Inner projections for two electrons on a 3-sphere, with truncated Coulomb repulsion

Two electrons on the surface of a 3-sphere in ℝ⁴ have H = −½(∇₁² + ∇₂²) + V, with V = 5/(1 + r) along the chord r, for unit radius. E is the second level of symmetry ³P°, whose states are functions of r times z₁ − z₂.

Bounds are rounded outwards (lower ones down, upper ones up). Gaps come from the printed numbers.

Write the state as f(r) times the free state with orbital momenta 0 and 1. On f, H = 3/2 + K + V, and means ⟨…⟩ have the weight r⁴(4 − r²)^(1/2) on [0, 2]. Here Krᵏ = ¼k(k + 6) rᵏ − k(k + 3) rᵏ⁻², so Kr² = −10 + 4r² and Kr³ = −18r + (27/4)r³. Its levels are 0, 4, 10, 18, … ⟨Krᵏ⟩ = 0 and ⟨r⟩ = μ = (512/105)/π ≈ 1.552140 give ⟨r²⟩ = 5/2, ⟨r³⟩ = (8/3)μ, ⟨r⁴⟩ = 7, ⟨r⁵⟩ = (256/33)μ, ⟨r⁶⟩ = 21 and ⟨r⁷⟩ = (10240/429)μ.

Schwarz's inequality gives V ≥ |g⟩⟨g|/⟨g²/V⟩ for any g. Choosing g = (K − ε)f makes this weaker repulsion solvable: it lifts as many of K's levels above ε as the quadratic form G = ⟨fg⟩ + ⟨g²/V⟩ has negative directions. Try f = 1 − (2/5)r², with Kf = 4 − (8/5)r² and 1/V = (1 + r)/5:
⟨f²⟩ = ⟨1 − (4/5)r² + (4/25)r⁴⟩ = 1 − 2 + 28/25 = 3/25
⟨(1 + r)f²⟩ = ⟨1 + r − (4/5)r² − (4/5)r³ + (4/25)r⁴ + (4/25)r⁵⟩ = 3/25 + (89/825)μ.
So G ≈ 0.057489(ε − 4)² − 0.12000(ε − 4), negative from 4.000 to 6.087. Hence E − 3/2 ≥ 6.087.

At ε = 6.169, one of two levels must be lifted:
f = 1 − 0.207r² − 0.11r³
g = −4.099 + 1.98r + 0.448983r² − 0.06391r³
⟨fg⟩ ≈ −0.3397009
⟨g²/V⟩ ≈ 0.3396795.
G ≈ −0.0000214 < 0, so E − 3/2 ≥ 6.169. Bazley's projection on 2, 3, 4, 8 and 16 of K's eigenfunctions gives 6.133, 6.1664, 6.16945, 6.170253 and 6.17026802.

Building f from the first n of 1, r², r³, …, with Rayleigh–Ritz in the same, encloses E − 3/2. Gaps are relative to V's shift of this level, about 2.17.
n | lower | upper | gap | time
3 | 6.16993 | 6.17033 | 0.018% | 20 ms
4 | 6.170244 | 6.170271 | 0.0012% | 20 ms
6 | 6.17026802 | 6.17026820 | 8.3×10⁻⁶% | 30 ms
8 | 6.1702681912 | 6.1702681924 | 5.5×10⁻⁸% | 30 ms
So 7.6702681912 ≤ E ≤ 7.6702681924.